Casimir inequalities for the spin-(½, 1, 1) Heisenberg bond-alternating diamond chain

Each cell n ∈ ℤ has spins aₙ, bₙ and cₙ of lengths ½, 1 and 1 (ħ = 1), and

H = Σₙ [2 (aₙ·bₙ + aₙ·cₙ) + bₙ·aₙ₊₁ + cₙ·aₙ₊₁ + 4 bₙ·cₙ].

Bound the ground-state energy per cell, e, in exact rationals by adding angular momenta.

Averaged over n, let x = ⟨aₙ·bₙ + aₙ·cₙ⟩/2, y = ⟨bₙ·aₙ₊₁ + cₙ·aₙ₊₁⟩/2 and z = ⟨bₙ·cₙ⟩, so that e = 4x + 2y + 4z. A block here is two groups of spins, with one coupling inside each and one between them. The pairs in a group of total length A add up to [A(A + 1) − Σs(s + 1)]/2, and groups of lengths A ≥ B have a scalar product in [−B(A + 1), AB]. A block's lowest level, averaged over its images under the lattice's symmetries, is a linear inequality on the means, and a linear program combines these.

Single bonds give x ≥ −1, y ≥ −1 and z ≥ −2, so e ≥ −4 − 2 − 8 = −14.

Blocks of three spins:
- (a₁ + b₁ + c₁)² ≥ 3/4 (spin ½ or more) puts its three pairs' sum at or above (3/4 − 3/4 − 2×2)/2, so 2x + z ≥ −2 (the last optimum had −4).
- (b₁ + c₁ + a₂)² ≥ 3/4 (spin ½ or more) puts its three pairs' sum at or above (3/4 − 2×2 − 3/4)/2, so 2y + z ≥ −2 (was −4).
Then e = 2(2x + z) + (2y + z) + z ≥ −4 − 2 − 2 = −8. An optimal point is x = 0, y = 0, z = −2.

From above, take products of blocks in which two groups at full length are coupled to their least total spin. The projection theorem gives the moments, and a bond between blocks has their product. Periods of 1, 2 and 3 cells were searched.
- Single spins, repeated every cell: point a₁, c₁ up and b₁ down. Then x = (−1/2 + 1/2)/2 = 0, y = (1/2 − 1/2)/2 = 0 and z = −1, so e ≤ −4.
- Pairs, repeated every cell: couple b₁ with c₁ to a singlet, so that ⟨b₁·c₁⟩ = −2; point a₁ up. Then x = 0, y = 0 and z = −2, so e ≤ −8.

The bounds meet: e = −8 exactly, and the last trial state is a ground state. Every ground state has z = −2, 2x + z = −2 and 2y + z = −2.

With coupling J on the z bonds, e = 4x + 2y + Jz. Other blocks then matter too:
- With b₁ + c₁ of length 0, 1 or 2, 4 a₁·(b₁ + c₁) + b₁·c₁ is at least 0 − 2 = −2, −4 − 1 = −5 or −6 + 1 = −5, so 8x + z ≥ −5.
- a₂·(b₁ + c₁ + b₂ + c₂) ≥ −½×(4 + 1), so x + y ≥ −5/4.
- a₂·(c₁ + b₂ + c₂) ≥ −½×(3 + 1), so 2x + y ≥ −2.
- With b₁ + c₁ of length 0, 1 or 2, 4 a₂·(b₁ + c₁) + b₁·c₁ is at least 0 − 2 = −2, −4 − 1 = −5 or −6 + 1 = −5, so 8y + z ≥ −5.

J | optimal x, y, z | e ≥
0 to 1/4 | −3/4, −1/2, 1 | −4 + J
1/4 to 3/4 | −5/8, −5/8, 0 | −15/4
3/4 to 3 | −1/2, −1/2, −1 | −3 − J
3 to 8 | 0, 0, −2 | −2J

The trial state that gave −8 now has energy −2J, so it is a ground state for 3 ≤ J ≤ 8.